Cutting a ring of 15 sites into fragments: lower bounds in the Hubbard model

The 15 sites have one orbital each, and the 15 bonds are 1–2–…–15 and 1–15. The Hamiltonian is H = −t Σ hᵢⱼ + U Σ nᵢ↑nᵢ↓, where hᵢⱼ = Σσ (c†ᵢσ cⱼσ + h.c.) hops along a bond. Here t = 1 and U = 4, so energies are in units of t.

We bound E₀, the lowest energy of this finite lattice model with 13 electrons, using interacting pieces of at most four sites.

Bounds are rounded outwards (lower ones down, upper ones up). Gaps and percentages come from the printed numbers.

From above, the best determinant found gives −8.506 and a matrix-product state of bond dimension 200 gives E₀ ≤ −10.877, with a hopping energy of −15.4. For a lower bound, put xᵢ = nᵢ − 1 and qᵢ = xᵢ²/2. Since Σxᵢ = −2, the on-site terms equal 4Σqᵢ − 4, and any multiple μ(Σxᵢ + 2) can be subtracted. If H is cut into pieces, E₀ is at least the sum of their lowest eigenvalues, each taken over all electron numbers N and spins S (Anderson's bound).

Start with the stars (a site and its neighbours). Each term is shared equally among those of the 15 pieces that contain it. Here μ = −1.2, which leaves a constant of −1.6. Like pieces share a row.

piece | how many | N, S | energy ≥
−0.5(h₁₂ + h₂₃) + (4/3)(q₁ + q₂ + q₃) + 0.4(x₁ + x₂ + x₃) | 15 | 2, 0 | −0.817

So E₀ ≥ −1.6 − 15×0.817 = −13.855. The pieces' ground states disagree: ⟨q₁⟩ is 0.203 in {1, 2, 15} but 0.225 in {1, 14, 15} (the symmetry-averaged trial state has 0.143). Moving a little of a term to the piece where it contributes the higher energy raises the sum.

The next table tunes the shares, then adds a free-electron piece that spans the whole graph (its minimum is −Σ|one-electron levels|), and then lets overlapping pieces trade terms Sᵢ·Sⱼ, xᵢxⱼ and longer hops that cancel in the sum. Each entry has its own tuned μ.

pieces | how many | sites in each | equal | tuned | free piece | trades | gap/hopping energy | seconds
bonds | 15 | 2 | −17.60 | −17.60 | −15.79 | −15.79 | 32% | 0.1
stars | 15 | 3 | −13.64 | −13.31 | −13.31 | −12.90 | 13% | 0.2
connected sets of four | 15 | 4 | −12.99 | −12.32 | −12.32 | −12.19 | 8.5% | 0.3

For the connected sets of four, the three steps remove 32%, 0% and 6% of the equal shares' gap.

Here is a whole certificate on the connected sets of four, with the shares from the column “trades” rounded. Here μ = −1.25, which leaves a constant of −1.5. Copies are images under the symmetries of H. A piece's slack is its mean in the symmetry-averaged trial state less its bound.

piece | copies | N, S | energy ≥ | slack
−0.3(h₁₂ + h₃₄) + 0.02(h₁₃ + h₂₄) − 0.05h₁₄ − 0.35h₂₃ + 0.36(q₁ + q₄) + 1.64(q₂ + q₃) + 0.09(x₁ + x₄) + 0.51(x₂ + x₃) − 0.2(x₁x₂ + x₃x₄) + 0.4x₂x₃ − 0.06(S₁·S₂ + S₃·S₄) + 0.12S₂·S₃ | 15 | 3, 1/2 | −0.620 | 0.073
−0.05(h₁₂ + h₁,₁₅ + h₂₃ + h₃₄ + h₄₅ + h₅₆ + h₆₇ + h₇₈ + h₈₉ + h₉,₁₀ + h₁₀,₁₁ + h₁₁,₁₂ + h₁₂,₁₃ + h₁₃,₁₄ + h₁₄,₁₅) − 0.04(h₁₃ + h₁,₁₄ + h₂₄ + h₂,₁₅ + h₃₅ + h₄₆ + h₅₇ + h₆₈ + h₇₉ + h₈,₁₀ + h₉,₁₁ + h₁₀,₁₂ + h₁₁,₁₃ + h₁₂,₁₄ + h₁₃,₁₅) + 0.05(h₁₄ + h₁,₁₃ + h₂₅ + h₂,₁₄ + h₃₆ + h₃,₁₅ + h₄₇ + h₅₈ + h₆₉ + h₇,₁₀ + h₈,₁₁ + h₉,₁₂ + h₁₀,₁₃ + h₁₁,₁₄ + h₁₂,₁₅) + 0.05(x₁ + x₂ + x₃ + x₄ + x₅ + x₆ + x₇ + x₈ + x₉ + x₁₀ + x₁₁ + x₁₂ + x₁₃ + x₁₄ + x₁₅) | 1 | free | −1.449 | 0.272

So E₀ ≥ −1.5 − 15×0.620 − 1.449 = −12.249. The slacks of all copies add up to 1.367, which is this certificate's gap up to rounding, and 80% of that lies in the piece on {1, 2, 3, 4} and its images. The best entry in the table of all the cuts gives −12.19 ≤ E₀ ≤ −10.877.